A quantum Hall bilayer at total filling 1/4 of graphene's N = 2 Landau level, with bare Coulomb repulsion

Spin-polarized electrons, half in each of two infinite planes, are confined to graphene's N = 2 Landau level, at total filling ν = 1/4, with no tunnelling. Lengths are in magnetic lengths ℓ, and energies in e²/ℓ. The pair potential is v(r) = 1/r, with transform v̂(k) = 2π/k. The level's form factor is F = 1 − (3/4)x + (1/16)x², with x = k². Between the layers it is v_o = v(√(r² + d²)), for separations d = 0.3, 0.8 and 2. We bound ε, the least interaction energy per particle less the uniform mean field, in this projected model.

Bounds are rounded outwards: lower ones and their terms down, and upper ones (the trial states' energies) up. Gaps and percentages come from the printed numbers.

A particle has on average aₘ ≥ 0 partners of relative angular momentum m in its own layer, and bₘ ≥ 0 in the other. The guiding centres Rⱼ have three nonnegative structure factors s = ⟨|Σⱼσⱼ exp(ik·Rⱼ)|²⟩/N, averaged over angles. In s₊, σ = 1 and the mean density's peak is removed; in s₋, σ = ±1 by layer; and in sₓ, σ flips the layer. With [f] = ∫s f exp(−x/2) dx, x = k² and Laguerre's Lₘ(x),

aₘ = 1/4 − 2(−1)ᵐ + ([Lₘ]₊ + [Lₘ]₋)/2, bₘ = 1/4 + ([Lₘ]₊ − [Lₘ]₋)/2, [Lₘ]ₓ = (−1)ᵐ(2 − bₘ).

The last relation holds because swapping a pair's labels is, by the statistics, swapping its positions. Likewise aₘ = 0 for even m. With U_± = F²(v̂ ± v̂_o)/(8π), ε = ε₀ + ([U₊]₊ + [U₋]₋)/2, where ε₀ = −½∫(U₊ + U₋) exp(−x/2) dx = −0.35495, rounded down. Since s ≥ 0, any W ≤ U has [W] ≤ [U], and any Y ≥ 0 has [Y] ≥ 0. A certificate is a W whose moment the constraints bound from below. Interval arithmetic proves each inequality for all x > 0.

d = 0.3.
W₊ = 0.064L₀ + 0.00635L₁ + 0.0388L₂ + 0.0344L₃ + 0.01785L₄ + 0.0035L₅ = 0.1649 − 0.27605x + 0.2841x²/2 − 0.1408x³/6 + 0.03535x⁴/24 − 0.0035x⁵/120 ≤ U₊
W₋ = 0.0262L₀ + 0.00635L₁ + 0.0155L₂ + 0.012L₃ + 0.00605L₄ + 0.0008L₅ = 0.0669 − 0.10155x + 0.0958x²/2 − 0.0442x³/6 + 0.01005x⁴/24 − 0.0008x⁵/120 ≤ U₋
Y = 0.0001L₀ ≥ 0

x | 0.5 | 0.9 | 1.7 | 2.5 | 4.6 | 6.2 | 9.5 | 12.6
U₊ | 0.2625 | 0.0652 | 0.0029 | 0.0602 | 0.2260 | 0.2303 | 0.0266 | 0.2054
W₊ | 0.0595 | 0.0154 | 0.0027 | 0.0506 | 0.2161 | 0.2303 | −0.0172 | 0.1581
U₋ | 0.0277 | 0.0092 | 0.0006 | 0.0140 | 0.0703 | 0.0822 | 0.0115 | 0.1001
W₋ | 0.0272 | 0.0092 | −0.0001 | 0.0130 | 0.0701 | 0.0806 | 0.0040 | 0.0932
Y | 0.0001 | 0.0001 | 0.0001 | 0.0001 | 0.0001 | 0.0001 | 0.0001 | 0.0001

So [W₊]₊ + [W₋]₋ − [Y]ₓ = 0.2098 − 0.3298ν + 0.0379b₀ + 0.0127a₁ + 0.0233b₂ + 0.0464a₃ + 0.0224b₃ + 0.0118b₄ + 0.0043a₅ + 0.0027b₅, and ε ≥ −0.35495 + 0.06367 = −0.29128.

d = 0.8.
W₊ = 0.06805L₀ + 0.0182L₁ + 0.03805L₂ + (1/32)L₃ + 0.01595L₄ + 0.00345L₅ = 0.17495 − 0.2691x + 0.262x²/2 − 0.12955x³/6 + 0.0332x⁴/24 − 0.00345x⁵/120 ≤ U₊
W₋ = 0.05475L₀ + 0.0182L₁ + 0.03115L₂ + 0.02465L₃ + 0.01265L₄ + 0.00305L₅ = 0.14445 − 0.2203x + 0.2115x²/2 − 0.10575x³/6 + 0.0279x⁴/24 − 0.00305x⁵/120 ≤ U₋
Y = 0.0001L₀ ≥ 0

x | 0.5 | 1 | 1.5 | 2.5 | 4.6 | 5.9 | 9.6 | 12.6
U₊ | 0.2275 | 0.0354 | 0.0001 | 0.0476 | 0.1748 | 0.1837 | 0.0169 | 0.1616
W₊ | 0.0705 | 0.0166 | −0.00004 | 0.0348 | 0.1676 | 0.1836 | −0.0333 | 0.1265
U₋ | 0.0627 | 0.0134 | 0.00003 | 0.0266 | 0.1215 | 0.1376 | 0.0143 | 0.1438
W₋ | 0.0586 | 0.0134 | −0.0019 | 0.0222 | 0.1213 | 0.1330 | −0.0167 | 0.1296
Y | 0.0001 | 0.0001 | 0.0001 | 0.0001 | 0.0001 | 0.0001 | 0.0001 | 0.0001

So [W₊]₊ + [W₋]₋ − [Y]ₓ = 0.2434 − 0.3499ν + 0.0134b₀ + 0.0364a₁ + 0.0069b₂ + 0.0559a₃ + 0.0066b₃ + 0.0033b₄ + 0.0065a₅ + 0.0004b₅, and ε ≥ −0.35495 + 0.07796 = −0.27699.

d = 2.
W₊ = 0.07945L₀ + 0.03105L₁ + 0.04315L₂ + 0.03365L₃ + 0.01725L₄ + 0.00465L₅ = 0.2092 − 0.31055x + 0.2941x²/2 − 0.14915x³/6 + 0.0405x⁴/24 − 0.00465x⁵/120 ≤ U₊
W₋ = 0.07745L₀ + 0.03105L₁ + 0.04285L₂ + 0.03355L₃ + 0.01725L₄ + 0.00465L₅ = 0.2068 − 0.30965x + 0.2935x²/2 − 0.14905x³/6 + 0.0405x⁴/24 − 0.00465x⁵/120 ≤ U₋
Y = 0.0001L₀ ≥ 0

x | 0.5 | 1.1 | 1.3 | 2.3 | 4.9 | 5.1 | 7 | 9.4
U₊ | 0.1804 | 0.0168 | 0.0041 | 0.0269 | 0.1576 | 0.1610 | 0.1339 | 0.0227
W₊ | 0.0877 | 0.0148 | 0.0041 | 0.0151 | 0.1570 | 0.1606 | 0.1148 | −0.0323
U₋ | 0.1098 | 0.0131 | 0.0034 | 0.0244 | 0.1539 | 0.1575 | 0.1326 | 0.0226
W₋ | 0.0857 | 0.0131 | 0.0024 | 0.0134 | 0.1537 | 0.1572 | 0.1097 | −0.0389
Y | 0.0001 | 0.0001 | 0.0001 | 0.0001 | 0.0001 | 0.0001 | 0.0001 | 0.0001

So [W₊]₊ + [W₋]₋ − [Y]ₓ = 0.2774 − 0.4184ν + 0.0021b₀ + 0.0621a₁ + 0.0003b₂ + 0.0672a₃ + 0.0001b₃ + 0.0093a₅, and ε ≥ −0.35495 + 0.08640 = −0.26855.

Upper bounds come from Hartree–Fock states. In a coherent one every electron is in the layers' even superposition, and in a staggered one each layer has its own shifted copy of the pattern.

State | d = 0.3 | d = 0.8 | d = 2
coherent uniform occupation | −0.0812 | −0.0736 | −0.0644
coherent stripes | −0.2371 (period 5.5) | −0.2210 (period 5.6) | −0.1956 (period 5.6)
coherent triangular Wigner crystal | −0.2563 | −0.2389 | −0.2109
coherent triangular crystal of 2-particle bubbles | −0.2484 | −0.2316 | −0.2058
coherent triangular crystal of 3-particle bubbles | −0.1997 | −0.1890 | −0.1723
coherent triangular crystal of 4-particle bubbles | −0.1452 | −0.1402 | −0.1332
staggered stripes | −0.2329 (period 10.8) | −0.2129 (period 9.7) | −0.2022 (period 6.7)
staggered triangular Wigner crystal | −0.2473 | −0.2450 | −0.2422
staggered square Wigner crystal | −0.2587 | −0.2511 | −0.2426
staggered square crystal of 2-particle bubbles | −0.2405 | −0.2198 | −0.1890

Optimized lower bounds follow, first from the pair constraints up to a given m, and last with one group of them left out.

Constraints | d = 0.3 | d = 0.8 | d = 2 | Time
s ≥ 0 alone | −0.3550 | −0.3550 | −0.3550 | –
m ≤ 1 | −0.3550 | −0.3550 | −0.3550 | 0.08 s
m ≤ 3 | −0.3295 | −0.3249 | −0.3238 | 0.2 s
m ≤ 5 | −0.2909 | −0.2766 | −0.2681 | 0.2 s
m ≤ 7 | −0.2899 | −0.2722 | −0.2577 | 0.2 s
m ≤ 11 | −0.2897 | −0.2719 | −0.2545 | 0.4 s
m ≤ 15 | −0.2895 | −0.2716 | −0.2545 | 0.6 s
m ≤ 19 | −0.2893 | −0.2714 | −0.2544 | 0.8 s
m ≤ 19 without the statistics' zeros | −0.2894 | −0.2714 | −0.2544 | –
m ≤ 18 without aₘ ≥ 0 | −0.3530 | −0.3525 | −0.3524 | –
m ≤ 19 without bₘ ≥ 0 | −0.3130 | −0.2793 | −0.2561 | –
m ≤ 19 without sₓ ≥ 0 | −0.2893 | −0.2714 | −0.2544 | –

With gaps relative to the best trial energy:
At d = 0.3, −0.2893 ≤ ε ≤ −0.2587 (12%).
At d = 0.8, −0.2714 ≤ ε ≤ −0.2511 (8.1%).
At d = 2, −0.2544 ≤ ε ≤ −0.2426 (4.9%).

The first amplitudes at the relaxations' optima are uncertified, and 0 means under 0.0005.

m | 0 | 1 | 2 | 3 | 4 | 5 | 6 | 7
pseudopotential Vₘ in a layer | 0.545 | 0.400 | 0.394 | 0.346 | 0.291 | 0.244 | 0.218 | 0.199
d = 0.3, Vₘ across | 0.490 | 0.386 | 0.361 | 0.321 | 0.278 | 0.241 | 0.216 | 0.198
d = 0.3, aₘ | 0 | 0 | 0 | 0 | 0 | 0 | 0 | 1.41
d = 0.3, bₘ | 0 | 0.09 | 0 | 0 | 0 | 0 | 0 | 4.21
d = 0.8, Vₘ across | 0.418 | 0.353 | 0.321 | 0.288 | 0.257 | 0.231 | 0.210 | 0.194
d = 0.8, aₘ | 0 | 0 | 0 | 0 | 0 | 0 | 0 | 0
d = 0.8, bₘ | 0 | 0.16 | 0 | 0 | 0 | 0 | 0 | 4.54
d = 2, Vₘ across | 0.305 | 0.276 | 0.253 | 0.233 | 0.216 | 0.201 | 0.188 | 0.177
d = 2, aₘ | 0 | 0 | 0 | 0 | 0 | 0 | 0 | 0
d = 2, bₘ | 0 | 0.28 | 0.10 | 0 | 0 | 0 | 0.41 | 3.19